Raising a lower bound with dressed operators: 8 electrons in 6 orbitals of nitrosamine with its N1–H5 bond stretched to 1.40 Å

Nitrosamine (H₂N₂O, SMILES NN=O, with its heavy atoms numbered from the left), with its N1–H5 bond stretched from 1.01 to 1.40 Å. It lies in the xy plane. Bond lengths in Å: N1–N2 1.31. We keep 8 electrons in 6 localized RHF/6-31G* orbitals, and freeze the other 16. Filled in the mean field: 1 = σ(N1–N2), 2 = σ(N1–H5), 3 = p(O), 4 = pz(N1). Empty: 5 = σ*(N1–H5), 6 = σ*(N1–N2).

Let a_p and b_p remove an up and a down electron from orbital p, and E_pq = a_p†a_q + b_p†b_q. Then H = Σ h_pq E_pq + ½ Σ (pq|rs) (E_pq E_rs − δ_qr E_ps) is defined by these rounded integrals, with h_pq = h_qp and (pq|rs) = (qp|rs) = (rs|pq). Any others are set to zero. That can drop small repulsion integrals, apart from their mean field, which we add to h. With that and the rounding, this H is only a model of the active space. Energies are in millihartree.
h11 = −4529, h22 = −3551, h33 = −2851, h44 = −3653, h55 = −2821, h66 = −3230, h12 = −198, h13 = −7, h15 = 62, h16 = −243, h23 = 46, h25 = −653, h26 = −74, h35 = −13, h36 = 139, h56 = −17
(11|11) = 843, (11|22) = 442, (11|33) = 325, (11|44) = 572, (11|55) = 407, (11|66) = 749, (22|22) = 644, (22|33) = 199, (22|44) = 486, (22|55) = 589, (22|66) = 438, (33|33) = 768, (33|44) = 266, (33|55) = 194, (33|66) = 343, (44|44) = 595, (44|55) = 435, (44|66) = 546, (55|55) = 609, (55|66) = 402, (66|66) = 732
(12|12) = 19, (14|14) = 56, (15|15) = 20, (16|16) = 184, (24|24) = 38, (25|25) = 173, (26|26) = 21, (36|36) = 18, (45|45) = 18, (46|46) = 29, (56|56) = 19
(11|12) = 22, (11|13) = −15, (11|15) = −32, (11|23) = −12, (11|25) = 133, (11|26) = 39, (11|36) = −49, (22|12) = 22, (22|13) = −18, (22|15) = 25, (22|16) = 96, (22|25) = 69, (22|35) = −21, (22|36) = −30, (33|13) = 15, (33|15) = −19, (33|16) = −47, (33|25) = 35, (33|35) = 44, (33|36) = 66, (44|12) = 22, (44|13) = −18, (44|15) = −11, (44|16) = 92, (44|25) = 141, (44|26) = 13, (44|36) = −35, (44|56) = −12, (55|13) = −17, (55|15) = 24, (55|16) = 87, (55|35) = −23, (55|36) = −26, (66|12) = 17, (66|15) = −28, (66|16) = −19, (66|23) = −11, (66|25) = 134, (66|26) = 29, (66|36) = −45
(12|15) = 13, (12|16) = 16, (12|25) = 21, (12|26) = 16, (12|56) = 13, (13|16) = −22, (14|24) = 22, (14|46) = 24, (15|25) = −12, (15|26) = 11, (15|56) = 14, (16|25) = 51, (16|56) = −17, (23|25) = −10, (24|45) = 23, (24|46) = 13, (25|36) = −12, (26|56) = 17

E₀ is the lowest energy of this finite-basis H for 8 electrons with total spin 0. ⟨H⟩ is linear in the moments γ_pq = ⟨E_pq⟩ and Γ(pq|rs) = ⟨E_pq E_rs⟩ − δ_qr γ_ps, the spin-free one- and two-electron reduced density matrices (RDMs). As H is real, we can take the state to be real, with γ_pq = γ_qp and Γ(pq|rs) = Γ(rs|pq) = Γ(qp|sr). Minimizing ⟨H⟩ over all values of the moments that meet a chosen set of necessary conditions is a semidefinite program, and gives a lower bound (the variational 2-RDM method, or bootstrap).

Our operators are the excitations E_pq, the triplet excitations M_pq = √6 b_p†a_q, the singlet pairs S_pq = b_q a_p + b_p a_q, the triplet pairs T_pq = √6 a_q a_p, the hole pairs S† and T†, and c_p = √2 a_p and c†. The square roots only clear fractions. Averaging a state over all directions of its spin leaves γ and Γ unchanged, so we always do so, for trial states too. Then γ and Γ determine the averages of our operators' products. Normal ordering gives
⟨E_pq†E_rs⟩ = δ_pr γ_qs + Γ(qp|rs)
⟨M_pq†M_rs⟩ = 3δ_pr γ_qs − Γ(qp|rs) − 2Γ(qs|rp)
⟨S_pq†S_rs⟩ = Γ(pr|qs) + Γ(ps|qr)
⟨T_pq†T_rs⟩ = Γ(pr|qs) − Γ(ps|qr)
For holes, add 2δ_pq w_rs + 2δ_rs w_pq − δ_ps w_rq − δ_rq w_ps to each Γ(pq|rs), where w = δ − γ.

The N-representability conditions that we impose are:
- Sum rules, two for the number of electrons and one for the total spin: Σ γ_pp = 8, Σ_r Γ(pq|rr) = 7γ_pq and Σ_r Γ(pr|rq) = −2γ_pq.
- Box bounds: 0 ≤ γ_pp ≤ 2, 0 ≤ Γ(pp|qq) ≤ 4, and any other γ is within ±1 and Γ within ±2.
- ⟨A†A⟩ ≥ 0 for each single operator A above.
- The square O†O has ⟨O†O⟩ ≥ 0 for every real combination O of the operators in a chosen basis, so that their moment matrix ⟨A†B⟩ is positive semidefinite. It has a block for each type of operator, and the constant 1 counts as type E. Complete blocks give the P (S, T), Q (S†, T†) and G (E, M) conditions.

This H is small enough to diagonalize, so we do that first. To make a trial state, we take the main kets of the exact lowest state, and optimize and round their amplitudes. This trial state, which we don't normalize, gives an upper bound. In its kets, pq creates the singlet pair a_p†b_q† + a_q†b_p†, and pp creates a_p†b_p†.
ψ = 200|11 22 33 44⟩ − 31|11 33 44 55⟩ − 15|22 33 44 66⟩ − 4|12 33 44 55⟩ − 4|16 25 33 44⟩ − 3|11 22 33 55⟩ − 3|11 22 33 66⟩ − 3|11 25 33 44⟩ + 3|33 44 55 66⟩ − 2|15 26 33 44⟩ − 2|22 33 44 55⟩ + |11 25 36 44⟩
Its energy is U ≈ −17429.582, and its correlation energy, counted from its first ket, is 46. The orbitals hold 1.99, 1.95, 2.00, 2.00, 0.05 and 0.01 electrons. By the gap we mean U minus the lower bound, and by a gain or loss a rise or fall of the lower bound. We also solve with complete blocks beforehand, and use that bound and E₀ to judge our progress and decide when to stop.

We start with the operators that act only within orbitals {1, 6}, {2, 5} or {3, 4}:
Complete blocks: c, c†
Block E: 1, E11, E16, E22, E25, E33, E34, E43, E44, E52, E55, E61, E66
Block M: M11, M16, M22, M25, M33, M34, M43, M44, M52, M55, M61, M66
Block S: S11, S16, S22, S25, S33, S34, S44, S55, S66
Block S†: S11†, S16†, S22†, S25†, S33†, S34†, S44†, S55†, S66†
Block T: T16, T25, T34
Block T†: T16†, T25†, T34†
The bound is then −20866.

The solver's cost grows with the size of the moment matrix, so here we add dressed operators: fixed combinations of up to 4 terms, each of which takes only one row. To find candidates, we take the matrix that each block would have if it were complete, as 1 − θ times its value at the minimizer plus θ times its value in ψ. We search it for small submatrices with a negative eigenvalue, and round the lowest eigenvectors of the most promising. There are three ways to use each: imposing only its own square, adding it to the basis as one operator, so that it can mix with the others in its block, and adding each of its terms separately. Each way includes the one before. At each step we try each candidate as one operator, and keep the one that gains most. Afterwards we compare the three ways for the winner and a random sample of the others. Choices are made before rounding, and ties or very near ties are broken arbitrarily. Gains, losses and computed bounds follow from the rounded gaps, so a very small gain or loss shows as zero. Moments, matrix entries, weights and other diagnostics are each rounded from unrounded values, so they can disagree in the last digits, or show as zero when small. Numbers are computed in floating point unless they are called proved. Proved bounds are rounded outwards, and the windows between them come from the printed numbers, as do percentages. By the minimizer we mean the optimal moments, taken near their analytic centre if they aren't unique.

The dual solution is a certificate: it writes ⟨H⟩ as the bound plus nonnegative terms, such as weighted squares. A term's slack is its value in ψ, so the slacks add up to the gap and show where the bound, or ψ, falls short. In a tight certificate, an operator's square can therefore have a large weight only if the operator nearly annihilates ψ. A certificate's split into squares isn't unique, so squares that we quote in different places can come from different splits.

Step 1. The gap is 3436. We try 19 candidates, and show 5.
Slack in each block or other part of the certificate, leaving out any that rounds to zero: box bounds 3406, E 2, M 2, S 1, S† 1, c 6, c† 18.
Terms with most slack, taking at most one from each block: 192(2 + Γ(33|36)) has 384; 88(2 + Γ(33|35)) has 176.
The off-diagonal moments that lower the minimizer's energy most, relative to ψ, are Γ(33|36) = −2 (0.00 in ψ; coefficient 132 in ⟨H⟩, counting every term with this moment), Γ(11|36) = 2 (0.00 in ψ; coefficient −98 in ⟨H⟩), Γ(36|66) = 2 (0.00 in ψ; coefficient −90 in ⟨H⟩) and Γ(33|35) = −2 (0.00 in ψ; coefficient 88 in ⟨H⟩).
The minimizer has Γ(13|32) = 1.91 (−0.01 in ψ; coefficient 0 in ⟨H⟩) and Γ(13|66) = −2 (0.00 in ψ; coefficient 0 in ⟨H⟩). For A = E31, B = E32, C = E66 and D = E55,
⟨A†A⟩ = γ11 + Γ(13|31) = 0.03
⟨A†B⟩ = γ12 + Γ(13|32) = 1.94, ⟨B†B⟩ = γ22 + Γ(23|32) = 0.03
⟨A†C⟩ = Γ(13|66) = −2, ⟨B†C⟩ = Γ(23|66) = 2, ⟨C†C⟩ = γ66 + Γ(66|66) = 0.05
⟨A†D⟩ = Γ(13|55) = 2, ⟨B†D⟩ = Γ(23|55) = −1.12, ⟨C†D⟩ = Γ(55|66) = 0.05, ⟨D†D⟩ = γ55 + Γ(55|55) = 0.13
So O = A − 0.9B + 0.8C − 0.6D has ⟨O†O⟩ = −13, against 0.1 in ψ.
θ | O | ⟨O†O⟩ | in ψ | gain from its square | as one operator | as separate terms
0 | E31 − 0.9 E32 + 0.8 E66 − 0.6 E55 | −13 | 0.1 | 42 | 144 | 563
0 | M33 − M36 | −13 | <0.1 | 421 | 627 | 627
0 | S55 + 0.9 S15 − 0.9 S35 | −19 | 0.2 | 114 | 243 | 764
0.7 | S15 − S35 + S55 + 0.5 S22 | −29 | 0.6 | 181 | 243 | 764
0 | T36 + 0.9 T16 − 0.5 T26 | −6.9 | 0.05 | 0 | 0 | 0
We keep M33 − M36. Since M36 puts an electron into the nearly full p(O), it nearly annihilates ψ, and its square averages to about 0 there.

Step 2. The gap is 2809. We try 23 candidates, and show 5.
The minimizer has Γ(12|25) = −2 (0.00 in ψ; coefficient 42 in ⟨H⟩) and Γ(11|26) = −2 (0.00 in ψ; coefficient 78 in ⟨H⟩). For A = S12†, B = S16† and C = S25†,
⟨A†A⟩ = 2 − γ11 − γ22 + Γ(11|22) + Γ(12|21) = 0.01
⟨A†B⟩ = −γ26 + Γ(11|26) + Γ(12|61) = −4, ⟨B†B⟩ = 2 − γ11 − γ66 + Γ(11|66) + Γ(16|61) = 0.00
⟨A†C⟩ = −γ15 + Γ(12|25) + Γ(15|22) = −4.13, ⟨B†C⟩ = Γ(12|65) + Γ(15|62) = 0, ⟨C†C⟩ = 2 − γ22 − γ55 + Γ(22|55) + Γ(25|52) = 0.00
So O = A + 0.7B + 0.7C has ⟨O†O⟩ = −11, against less than 0.1 in ψ.
θ | O | ⟨O†O⟩ | in ψ | gain from its square | as one operator | as separate terms
0.7 | E31 − 0.9 E32 + 0.7 E11 − 0.7 E22 | −13 | 0.1 | 18 | 124 | 474
0 | M12 + M21 − M25 + M55 | −49 | 0.3 | 244 | 536 | 851
0 | M21 − M25 | −12 | 0.3 | 248 | 761 | 761
0.7 | S16 − S56 | −8.0 | <0.01 | 136 | 238 | 238
0 | S12† + 0.7 S16† + 0.7 S25† | −11 | <0.1 | 298 | 469 | 469
We keep M21 − M25. Since M25 puts an electron into the nearly full σ(N1–H5), it nearly annihilates ψ, and its square averages to only 0.14 there.

Step 3. The gap is 2048. We try 18 candidates, and show 5.
Slack by part: box bounds 1956, single operators 1, E 12, M 55, S 1, S† 7, c 7, c† 9.
Terms with most slack: 88(2 + Γ(33|35)) has 176; 88(2 + Γ(15|55)) has 176; 64(2 + Γ(13|33)) has 128.
Off the diagonal, the energy is lowered most by Γ(11|36) = 2 (0.00 in ψ; coefficient −98 in ⟨H⟩), Γ(33|35) = −2 (0.00 in ψ; coefficient 88 in ⟨H⟩) and Γ(36|44) = 2 (0.00 in ψ; coefficient −70 in ⟨H⟩).
The minimizer has Γ(15|55) = −2 (0.00 in ψ; coefficient 48 in ⟨H⟩), γ55 = 0.23, Γ(11|55) = 0.44, Γ(15|51) = −0.22 and Γ(55|55) = 0.21. For O = M15 − M55,
⟨O†O⟩ = [3γ55 − 2Γ(11|55) − Γ(15|51)] + [3γ55 − 3Γ(55|55)] + 6Γ(15|55) = 0.03 + 0.06 − 12.00 = −11.91, against less than 0.1 in ψ.
θ | O | ⟨O†O⟩ | in ψ | gain from its square | as one operator | as separate terms
0 | E35 + 0.9 E31 − 0.8 E55 | −8.2 | 0.06 | 11 | 275 | 634
0 | M15 − M55 | −12 | <0.1 | 174 | 392 | 392
0.7 | S13† + S33† + 0.7 S35† + 0.6 S11† | −20 | <0.1 | 62 | 224 | 474
0 | T35 + 0.9 T26 − 0.9 T56 + 0.5 T23 | −14 | 1.7 | 97 | 97 | 169
0 | T13† + T35† | −6.5 | <0.01 | 5 | 5 | 37
We keep M15 − M55.

Step 4. The gap is 1656. We try 21 candidates, and show 5.
The minimizer has Γ(16|63) = 2 (0.00 in ψ; coefficient 0 in ⟨H⟩), Γ(13|66) = −1.02 (0.00 in ψ; coefficient 0 in ⟨H⟩), Γ(11|66) = 0.01, Γ(16|61) = 0.00, Γ(33|66) = 0.05 and Γ(36|63) = −0.03. For O = T16 + T36,
⟨O†O⟩ = [Γ(11|66) − Γ(16|61)] + [Γ(33|66) − Γ(36|63)] + 2[Γ(13|66) − Γ(16|63)] = 0.01 + 0.08 − 6.04 = −5.95, against 0.04 in ψ.
θ | O | ⟨O†O⟩ | in ψ | gain from its square | as one operator | as separate terms
0 | M42 − M46 | −14 | <0.1 | 62 | 62 | 82
0 | M33 − M35 | −12 | <0.1 | 162 | 315 | 315
0 | M35 + 0.9 M22 + 0.8 M55 + 0.7 M62 | −35 | 2.8 | 208 | 257 | 555
0 | S33† + S35† | −8.1 | <0.01 | 163 | 296 | 296
0 | T16 + T36 | −6.0 | 0.04 | 34 | 34 | 34
We keep M33 − M35.

Step 5. The gap is 1341. We try 16 candidates, and show 5.
Terms with most slack: 60(2 + Γ(13|33)) has 120; 44(2 − Γ(13|16)) has 88.
Off the diagonal, the energy is lowered most by Γ(11|36) = 2 (0.00 in ψ; coefficient −98 in ⟨H⟩), Γ(36|44) = 2 (0.00 in ψ; coefficient −70 in ⟨H⟩) and Γ(26|66) = −2 (0.00 in ψ; coefficient 58 in ⟨H⟩).
The minimizer has Γ(13|33) = −2 (0.00 in ψ; coefficient 30 in ⟨H⟩), γ11 = 1.95, γ13 = 0.05, γ33 = 1.94, Γ(11|33) = 3.86, Γ(13|31) = −1.89 and Γ(33|33) = 1.89. For O = M31 − M33,
⟨O†O⟩ = [3γ11 − 2Γ(11|33) − Γ(13|31)] + [3γ33 − 3Γ(33|33)] − 2[3γ13 − 3Γ(13|33)] = 0.02 + 0.15 − 12.30 = −12.13, against less than 0.1 in ψ.
θ | O | ⟨O†O⟩ | in ψ | gain from its square | as one operator | as separate terms
0 | M42 − M46 | −14 | <0.1 | 59 | 59 | 79
0 | M13 + M31 − M33 + 0.9 M44 | −44 | <0.1 | 37 | 286 | 337
0 | M31 − M33 | −12 | <0.1 | 127 | 320 | 320
0 | S44† + 0.9 S26† + 0.6 S12† + 0.4 S66† | −15 | 0.6 | 92 | 197 | 325
0 | S13† + S33† | −8.1 | 0 | 129 | 175 | 175
We keep M31 − M33.

Step 6. The gap is 1021. We try 19 candidates, and show 5.
Slack by part: box bounds 909, single operators 1, E 12, M 58, S 1, S† 11, c 5, c† 24.
The minimizer has Γ(12|66) = −2 (0.00 in ψ; coefficient 34 in ⟨H⟩) and Γ(15|66) = 2 (0.00 in ψ; coefficient −56 in ⟨H⟩). For A = T16, B = T26 and C = T56,
⟨A†A⟩ = Γ(11|66) − Γ(16|61) = 0.05
⟨A†B⟩ = Γ(12|66) − Γ(16|62) = −2.99, ⟨B†B⟩ = Γ(22|66) − Γ(26|62) = 0.13
⟨A†C⟩ = Γ(15|66) − Γ(16|65) = 2.99, ⟨B†C⟩ = Γ(25|66) − Γ(26|65) = 0.03, ⟨C†C⟩ = Γ(55|66) − Γ(56|65) = 0.10
So O = A + 0.7B − 0.7C has ⟨O†O⟩ = −8.2, against 0.02 in ψ.
θ | O | ⟨O†O⟩ | in ψ | gain from its square | as one operator | as separate terms
0 | M26 − M66 | −12 | <0.1 | 88 | 234 | 234
0 | S44† + 0.9 S26† + 0.6 S12† + 0.4 S66† | −15 | 0.6 | 92 | 194 | 319
0.7 | S44† + 0.7 S12† + 0.7 S26† | −11 | <0.1 | 104 | 186 | 319
0.7 | T16 − T56 | −5.8 | <0.01 | 33 | 33 | 33
0 | T16 + 0.7 T26 − 0.7 T56 | −8.2 | 0.02 | 55 | 55 | 57
We keep M26 − M66.

Step 7. The gap is 787. We try 19 candidates, and show 5.
Terms with most slack: 44(2 + Γ(14|24)) has 88; 34(2 − Γ(16|56)) has 68; 32(2 − Γ(22|35)) has 64.
Off the diagonal, the energy is lowered most by Γ(36|44) = 2 (0.00 in ψ; coefficient −70 in ⟨H⟩), Γ(15|66) = 2 (0.00 in ψ; coefficient −56 in ⟨H⟩), Γ(14|24) = −2 (0.00 in ψ; coefficient 44 in ⟨H⟩) and Γ(22|35) = 2 (0.00 in ψ; coefficient −42 in ⟨H⟩).
The minimizer has Γ(14|24) = −2 (0.00 in ψ; coefficient 44 in ⟨H⟩), γ22 = 1.79, γ44 = 2.00, Γ(14|41) = −1.95 and Γ(24|42) = −1.79. For O = E14 + E42,
⟨O†O⟩ = [γ44 + Γ(14|41)] + [γ22 + Γ(24|42)] + 2Γ(14|24) = 0.05 + 0.00 − 4.00 = −3.95, against 0.01 in ψ.
θ | O | ⟨O†O⟩ | in ψ | gain from its square | as one operator | as separate terms
0 | E14 + E42 | −4.0 | 0.01 | 87 | 87 | 98
0 | E35 − E36 − 0.9 E22 + 0.9 E44 | −12 | 0.1 | 10 | 87 | 236
0 | S44† + 0.7 S12† + 0.7 S26† | −11 | <0.1 | 103 | 191 | 241
0 | S12† + S44† | −8.0 | <0.01 | 88 | 185 | 185
0 | T56 + 0.8 T25 − 0.5 T16 − 0.5 T23 | −12 | 1.4 | 57 | 74 | 132
We keep S44† + 0.7 S12† + 0.7 S26†.

Step 8. The gap is 596. We try 17 candidates, and show 4.
The minimizer has Γ(14|24) = −2 (0.00 in ψ; coefficient 44 in ⟨H⟩) and Γ(24|64) = 1.99 (0.00 in ψ; coefficient 26 in ⟨H⟩). For A = S44†, B = S12† and C = S26†,
⟨A†A⟩ = 4 − 4γ44 + 2Γ(44|44) = 0.00
⟨A†B⟩ = 2Γ(14|24) = −4, ⟨B†B⟩ = 2 − γ11 − γ22 + Γ(11|22) + Γ(12|21) = 0
⟨A†C⟩ = 2Γ(24|64) = 3.99, ⟨B†C⟩ = −γ16 + Γ(12|26) + Γ(16|22) = 0.00, ⟨C†C⟩ = 2 − γ22 − γ66 + Γ(22|66) + Γ(26|62) = 0.09
So O = A + 0.7B − 0.7C has ⟨O†O⟩ = −11, against less than 0.1 in ψ.
θ | O | ⟨O†O⟩ | in ψ | gain from its square | as one operator | as separate terms
0.7 | E26 + E36 | −4.0 | <0.01 | 21 | 111 | 199
0.7 | M32 + 0.8 M25 + 0.6 M65 − 0.5 M66 | −19 | 0.2 | 56 | 164 | 394
0 | S44† + 0.7 S12† − 0.7 S26† | −11 | <0.1 | 35 | 50 | 50
0 | T26 + 0.9 T35 − 0.8 T36 − 0.8 T56 | −16 | 0.2 | 38 | 38 | 127
We keep M32 + 0.8 M25 + 0.6 M65 − 0.5 M66.

Step 9. The gap is 432. We try 20 candidates, and show 5.
Slack by part: box bounds 364, single operators 2, E 8, M 36, S 1, S† 6, c 3, c† 12.
The minimizer has Γ(36|44) = 1.97 (0.00 in ψ; coefficient −70 in ⟨H⟩) and Γ(36|56) = −1.65 (0.00 in ψ; coefficient 0 in ⟨H⟩). For A = E36, B = E65, C = E44 and D = E22,
⟨A†A⟩ = γ66 + Γ(36|63) = 0.02
⟨A†B⟩ = Γ(36|56) = −1.65, ⟨B†B⟩ = γ55 + Γ(56|65) = 0.17
⟨A†C⟩ = Γ(36|44) = 1.97, ⟨B†C⟩ = Γ(44|56) = 2, ⟨C†C⟩ = γ44 + Γ(44|44) = 3.99
⟨A†D⟩ = Γ(22|36) = −2, ⟨B†D⟩ = Γ(22|56) = 0.07, ⟨C†D⟩ = Γ(22|44) = 3.72, ⟨D†D⟩ = γ22 + Γ(22|22) = 3.71
So O = A + 0.8B − 0.7C + 0.6D has ⟨O†O⟩ = −10, against 0.1 in ψ.
θ | O | ⟨O†O⟩ | in ψ | gain from its square | as one operator | as separate terms
0 | E36 + 0.8 E65 − 0.7 E44 + 0.6 E22 | −10 | 0.1 | 35 | 155 | 249
0 | E26 + E31 | −3.9 | <0.01 | 55 | 84 | 95
0 | M16 − M32 | −5.9 | 0.03 | 55 | 230 | 230
0.7 | T46 − 0.9 T45 | −6.6 | 0.17 | 17 | 21 | 24
0 | T12† + T36† | −5.8 | <0.01 | 54 | 59 | 71
We keep M16 − M32.

Step 10. The gap is 202.0. We try 19 candidates, and show 6.
Terms with most slack: 24(2 − Γ(25|36)) has 48; 18(2 + Γ(14|24)) has 36.
Off the diagonal, the energy is lowered most by Γ(36|44) = 1.43 (0.00 in ψ; coefficient −70 in ⟨H⟩), Γ(15|66) = 1.73 (0.00 in ψ; coefficient −56 in ⟨H⟩), Γ(14|24) = −2 (0.00 in ψ; coefficient 44 in ⟨H⟩) and Γ(11|36) = 0.76 (0.00 in ψ; coefficient −98 in ⟨H⟩).
The minimizer has Γ(14|24) = −2 (0.00 in ψ; coefficient 44 in ⟨H⟩) and Γ(24|64) = 1.99 (0.00 in ψ; coefficient 26 in ⟨H⟩). For A = M24, B = M41 and C = M46,
⟨A†A⟩ = 3γ44 − 2Γ(22|44) − Γ(24|42) = 0.37
⟨A†B⟩ = −3Γ(14|24) = 6, ⟨B†B⟩ = 3γ11 − 2Γ(11|44) − Γ(14|41) = 0.01
⟨A†C⟩ = −3Γ(24|64) = −5.98, ⟨B†C⟩ = 3γ16 − Γ(14|46) − 2Γ(16|44) = 0.00, ⟨C†C⟩ = 3γ66 − 2Γ(44|66) − Γ(46|64) = 0
So O = A − 0.7B + 0.7C has ⟨O†O⟩ = −16, against 0.1 in ψ.
θ | O | ⟨O†O⟩ | in ψ | gain from its square | as one operator | as separate terms
0.7 | E36 + 0.8 E22 − 0.8 E44 − 0.6 E35 | −7.4 | 0.06 | 15.4 | 83.8 | 114.3
0 | M14 − M42 | −12 | <0.1 | 35.5 | 35.5 | 38.6
0 | M24 − 0.7 M41 + 0.7 M46 | −16 | 0.1 | 35.1 | 35.1 | 45.2
0 | S26 − 0.9 S44 − 0.7 S12 | −8.1 | 4.2 | 23.7 | 28.5 | 36.9
0.7 | S26 − 0.3 S44 | −2.0 | 0.37 | 29.8 | 35.4 | 35.4
0.7 | T23† − T25† | −5.5 | <0.01 | 39.9 | 40.2 | 40.2
We keep E36 + 0.8 E22 − 0.8 E44 − 0.6 E35. To see why E22 and E44 go together, note that E22|11 22 33 44⟩ = E44|11 22 33 44⟩. So this ket of ψ is annihilated by E22 − E44. Its square averages to 0.10 in ψ, against 3.9 for E22 alone.

Step 11. The gap is 118.2. We try 15 candidates, and show 6.
Slack by part: box bounds 46, single operators 1, E 11, M 39, S 1, S† 7, c 1, c† 12.
Terms with most slack: 18(2 + Γ(14|24)) has 36; the square of M11 + 0.67 M21 + 0.62 M66 + 0.56 M16 + … with weight 43 has 22; 4.9(2 + Γ(35|44)) has 10.
Off the diagonal, the energy is lowered most by Γ(14|24) = −2 (0.00 in ψ; coefficient 44 in ⟨H⟩), Γ(15|66) = 1.52 (0.00 in ψ; coefficient −56 in ⟨H⟩), Γ(22|36) = 0.67 (0.00 in ψ; coefficient −60 in ⟨H⟩) and Γ(33|35) = −0.32 (0.00 in ψ; coefficient 88 in ⟨H⟩).
The minimizer has Γ(35|44) = −2 (0.00 in ψ; coefficient 0 in ⟨H⟩) and Γ(34|45) = 1.00 (0.00 in ψ; coefficient 0 in ⟨H⟩). For A = T34† and B = T45†,
⟨A†A⟩ = 6 − 3γ33 − 3γ44 + Γ(33|44) − Γ(34|43) = 0
⟨A†B⟩ = 3γ35 + Γ(34|45) − Γ(35|44) = 2.13, ⟨B†B⟩ = 6 − 3γ44 − 3γ55 + Γ(44|55) − Γ(45|54) = 0
So O = A − B has ⟨O†O⟩ = −4.3, against less than 0.01 in ψ.
θ | O | ⟨O†O⟩ | in ψ | gain from its square | as one operator | as separate terms
0 | E42 + 0.8 E14 − 0.5 E64 | −4.7 | 0.51 | 32.4 | 32.4 | 39.8
0 | M14 − M42 | −12 | <0.1 | 35.6 | 35.6 | 39.0
0 | S26 − 0.6 S44 | −3.3 | 1.5 | 24.9 | 36.7 | 36.7
0.7 | S26 − 0.3 S44 − 0.2 S12 | −2.4 | 0.45 | 30.2 | 32.7 | 37.5
0 | S12† + S44† | −8.0 | <0.01 | 36.0 | 45.5 | 45.5
0 | T34† − T45† | −4.3 | <0.01 | 10.7 | 10.7 | 10.7
We keep S12† + S44†.

If a square averages to −v at the minimizer, forcing it up to zero should raise the bound by about kv²/2, where k is its stiffness. A new operator often gains more than that, since it allows other squares too. One extra solve gives the stiffness of every square: 1/k = gᵀ(∇²Φ)⁻¹g, where g is the gradient of that average with respect to the independent moments, and Φ = −μ Σ log det is the interior-point solver's barrier, summed over the blocks and scalar inequalities, at the central path's point with μ = gap/200. These estimates can be a poor guide, so we leave them out at steps where box bounds account for much of the gap, and out of a step's table if that has an estimate far above the gap.

Step 12. The gap is 72.7. We try 12 candidates, and show 4.
Slack by part: box bounds 11, single operators 1, E 10, M 31, S 1, S† 5, c 2, c† 12.
Terms with most slack: the square of M11 + 0.69 M66 − 0.6 M32 + 0.58 M21 + … with weight 31 has 16; 5.5(2 + Γ(35|44)) has 11; the square of c1† + 0.45 c2† − 0.38 c3† + 0.19 c5† + … with weight 97 has 9.
The minimizer has Γ(15|66) = 1.47 (0.00 in ψ; coefficient −56 in ⟨H⟩), γ66 = 0.05, Γ(11|66) = 0.01, Γ(16|61) = 0.00, Γ(16|65) = −0.73, Γ(55|66) = 0.09 and Γ(56|65) = −0.04. For O = M16 + M56,
⟨O†O⟩ = [3γ66 − 2Γ(11|66) − Γ(16|61)] + [3γ66 − 2Γ(55|66) − Γ(56|65)] − 2[2Γ(15|66) + Γ(16|65)] = 0.13 + 0.01 − 4.42 = −4.28, against 0.07 in ψ.
θ | O | ⟨O†O⟩ | in ψ | k | kv²/2 | gain from its square | as one operator | as separate terms
0 | E35 + E44 − 0.8 E22 + 0.6 E53 | −6.9 | 1.0 | 5.4 | 129 | 16.5 | 24.9 | 29.8
0.7 | E35 − 0.8 E22 + 0.8 E44 + 0.6 E36 | −5.5 | 0.06 | 8.3 | 126 | 20.4 | 29.6 | 29.6
0 | M16 + M56 | −4.3 | 0.07 | 7.9 | 73 | 25.3 | 30.8 | 30.8
0 | T16 − T56 | −4.3 | <0.01 | 6.6 | 61 | 24.9 | 25.0 | 25.0
We keep M16 + M56.

Step 13. The gap is 41.9. We try 18 candidates, and show 6.
Slack by part: box bounds 9.4, single operators 0.6, E 6.0, M 18.4, S 0.2, S† 2.6, T† 0.2, c† 4.5.
Terms with most slack: the square of M11 − 0.71 M32 + 0.56 M21 + 0.53 M16 + … with weight 48 has 12; 4.7(2 + Γ(35|44)) has 9; the square of E16 + 0.52 E44 − 0.39 E36 − 2.42 + … with weight 186 has 4.0.
Off the diagonal, the energy is lowered most by Γ(22|36) = 0.56 (0.00 in ψ; coefficient −60 in ⟨H⟩), Γ(33|35) = −0.27 (0.00 in ψ; coefficient 88 in ⟨H⟩), Γ(22|35) = 0.55 (0.00 in ψ; coefficient −42 in ⟨H⟩) and Γ(15|33) = 0.40 (0.00 in ψ; coefficient −38 in ⟨H⟩).
The minimizer has Γ(36|44) = −1.00 (0.00 in ψ; coefficient −70 in ⟨H⟩) and Γ(34|46) = 0.50 (0.00 in ψ; coefficient 0 in ⟨H⟩). For A = T34† and B = T46†,
⟨A†A⟩ = 6 − 3γ33 − 3γ44 + Γ(33|44) − Γ(34|43) = 0
⟨A†B⟩ = 3γ36 + Γ(34|46) − Γ(36|44) = 1.35, ⟨B†B⟩ = 6 − 3γ44 − 3γ66 + Γ(44|66) − Γ(46|64) = 0.01
So O = A − B has ⟨O†O⟩ = −2.7, against less than 0.01 in ψ.
θ | O | ⟨O†O⟩ | in ψ | gain from its square | as one operator | as separate terms
0.7 | E35 − 0.8 E22 + 0.8 E44 + 0.6 E36 | −5.4 | 0.06 | 16.7 | 22.1 | 22.1
0 | M43 − M45 | −4.5 | <0.01 | 10.5 | 10.5 | 10.5
0 | M43 − 0.9 M45 − 0.5 M46 | −5.3 | <0.01 | 10.5 | 10.5 | 10.6
0.7 | T46 + 0.7 T45 − 0.2 T34 | −0.88 | 0.35 | 5.7 | 6.0 | 6.3
0 | T34† − T45† | −4.5 | <0.01 | 10.6 | 10.6 | 10.6
0 | T34† − T46† | −2.7 | <0.01 | 10.6 | 10.6 | 10.6
We keep E35 − 0.8 E22 + 0.8 E44 + 0.6 E36.

Step 14. The gap is 19.83. We try 19 candidates, and show 6.
Slack by part: single operators 0.6, E 4.2, M 9.8, S 0.4, S† 3.1, T† 0.1, c† 1.6.
Terms with most slack: the square of M11 + 0.54 M16 + 0.51 M21 + 0.49 M66 + … with weight 104 has 7; the square of E16 + 0.56 E44 + 0.43 E22 − 2.82 + … with weight 273 has 3.1; the square of S12† + 0.97 S25† − 0.49 S33† − 0.36 S44† + … with weight 76 has 2.1.
Off the diagonal, the energy is lowered most by Γ(15|22) = −0.34 (0.00 in ψ; coefficient 50 in ⟨H⟩), γ15 = −0.14 (0.00 in ψ; coefficient 124 in ⟨H⟩), Γ(12|52) = −0.21 (0.00 in ψ; coefficient 42 in ⟨H⟩) and Γ(16|16) = −0.19 (−0.15 in ψ; coefficient 184 in ⟨H⟩).
The minimizer has Γ(12|52) = −0.21 (0.00 in ψ; coefficient 42 in ⟨H⟩), γ22 = 1.93, γ55 = 0.09, Γ(12|21) = −1.91 and Γ(25|52) = −0.01. For O = E12 + 0.8 E25,
⟨O†O⟩ = [γ22 + Γ(12|21)] + 0.64[γ55 + Γ(25|52)] + 1.6Γ(12|52) = 0.02 + 0.05 − 0.34 = −0.27, against 0.047 in ψ.
θ | O | ⟨O†O⟩ | in ψ | k | kv²/2 | gain from its square | as one operator | as separate terms
0 | E32 + E44 − 0.9 E11 + 0.8 E23 | −0.90 | 0.10 | 3.8 | 1.5 | 2.18 | 3.16 | 3.39
0 | E12 + 0.8 E25 | −0.27 | 0.047 | 74 | 2.7 | 2.68 | 5.04 | 5.04
0.7 | E32 − 0.8 E11 + 0.8 E44 + 0.6 E23 | −0.68 | 0.035 | 7.2 | 1.7 | 2.39 | 3.18 | 3.39
0.7 | M12 − 0.7 M25 | −0.76 | 0.10 | 10 | 2.9 | 3.10 | 5.00 | 5.00
0 | S15 + 0.9 S55 + 0.3 S22 + 0.1 S11 | −0.17 | 0.18 | 67 | 1.0 | 0.94 | 2.12 | 2.12
0.7 | S55 + 0.5 S15 + 0.5 S56 + 0.2 S22 | −0.088 | 0.022 | 160 | 0.62 | 0.87 | 1.49 | 2.20
We keep E12 + 0.8 E25.

Step 15. The gap is 14.79. We try 12 candidates, and show 5.
Terms with most slack: the square of E16 + 0.57 E44 − 0.42 E36 − 1.97 + … with weight 186 has 3.0; the square of S12† − 0.89 S22† − 0.67 S33† − 0.58 S11† + … with weight 37 has 2.3; the square of c3† + 0.53 c1† − 0.24 c2† + … with weight 189 has 1.6.
Off the diagonal, the energy is lowered most by γ25 = −0.017 (−0.025 in ψ; coefficient −1306 in ⟨H⟩), γ15 = −0.08 (0.00 in ψ; coefficient 124 in ⟨H⟩) and Γ(15|22) = −0.17 (0.00 in ψ; coefficient 50 in ⟨H⟩).
The minimizer has Γ(23|44) = −0.24 (0.00 in ψ; coefficient 0 in ⟨H⟩). For A = E32, B = E44, C = E11 and D = E23,
⟨A†A⟩ = γ22 + Γ(23|32) = 0.02
⟨A†B⟩ = Γ(23|44) = −0.24, ⟨B†B⟩ = γ44 + Γ(44|44) = 3.99
⟨A†C⟩ = Γ(11|23) = 0.04, ⟨B†C⟩ = Γ(11|44) = 3.94, ⟨C†C⟩ = γ11 + Γ(11|11) = 3.95
⟨A†D⟩ = Γ(23|23) = 0.00, ⟨B†D⟩ = Γ(23|44) = −0.24, ⟨C†D⟩ = Γ(11|23) = 0.04, ⟨D†D⟩ = γ33 + Γ(23|32) = 0.07
So O = A + B − 0.9C + 0.8D has ⟨O†O⟩ = −0.83, against 0.10 in ψ.
θ | O | ⟨O†O⟩ | in ψ | k | kv²/2 | gain from its square | as one operator | as separate terms
0 | E32 + E44 − 0.9 E11 + 0.8 E23 | −0.83 | 0.10 | 4.3 | 1.5 | 2.26 | 2.90 | 3.15
0.7 | E32 − 0.6 E11 + 0.6 E44 | −0.31 | 0.010 | 38 | 1.8 | 2.53 | 3.05 | 3.05
0 | E32 − 0.7 E11 + 0.7 E44 | −0.36 | 0.013 | 28 | 1.8 | 2.51 | 3.05 | 3.05
0 | M42 − M43 | −0.54 | 0.005 | 11 | 1.6 | 2.63 | 2.63 | 2.63
0 | S66 − 0.7 S56 − 0.2 S12 + 0.1 S11 | −0.046 | 0.066 | 280 | 0.30 | 0.28 | 0.82 | 1.56
We keep E32 − 0.6 E11 + 0.6 E44. Note that E11|11 22 33 44⟩ = E44|11 22 33 44⟩. So this ket of ψ is annihilated by E11 − E44. Its square averages to 0.027 in ψ, against 4.0 for E11 alone.

With 15 dressed operators, the bound is −17441.32 and the gap is 11.74. We stop here to keep the program small. The operators' squares alone would leave a gap of 1873, and their separate terms (15 new operators) would leave 11.74.
For comparison, a greedy search with up to 15 plain operators picks these, with the gap after each: M12 → 2663; E36 → 1994; M15 → 1605; E31 → 1221; E35 → 856; M26 → 624; E32 → 412; M56 → 255.8; S12† → 129.4; S26† → 69.5; E13 → 31.6; M65 → 19.36; E23 → 13.62; M51 → 11.19; T26† → 9.75.

Completing every block, which gives all of P, Q and G, would leave a gap of 1.957. Adding the T1 and T2 conditions as well, ⟨O†O + OO†⟩ ≥ 0 for every cubic O, would leave 0.632.

The sum-of-squares certificate for the conditions that we chose, rounded to rational numbers and verified in exact arithmetic, proves E₀ ≥ −17441.32. These are some of its main squares:
weight | operator | slack
364 | E16 + 0.34 E55 + 0.32 E22 − 1.17 + … | 1.8
153 | E66 + 0.99 E11 + 0.51 E25 − 2.46 + … | 0.7
103 | E22 + 0.88 E55 − 0.58 E36 − 3.25 + … | 0.6
79 | S22† − 0.34 S44† + 0.29 S25† − 0.29 S12† + … | 0.3
70 | M16 + 0.33 M33 + 0.3 M55 + 0.21 M32 + … | 0.4
50 | M25 + 0.5 M55 + 0.46 M33 + 0.29 M66 + … | 0.5
The sum E22 + E55 counts the electrons in σ(N1–H5) and σ*(N1–H5) together, and that number fluctuates much less than its parts: its variance is 0.0020 in ψ, against 0.10 for E55 alone.

With the trial state, we have proved −17441.32 ≤ E₀ ≤ −17429.58, a window of 11.74, or 26% of ψ's correlation energy. Our earlier diagonalization gave E₀ ≈ −17430.21, so the lower bound is off by 11.11 and the upper by 0.63.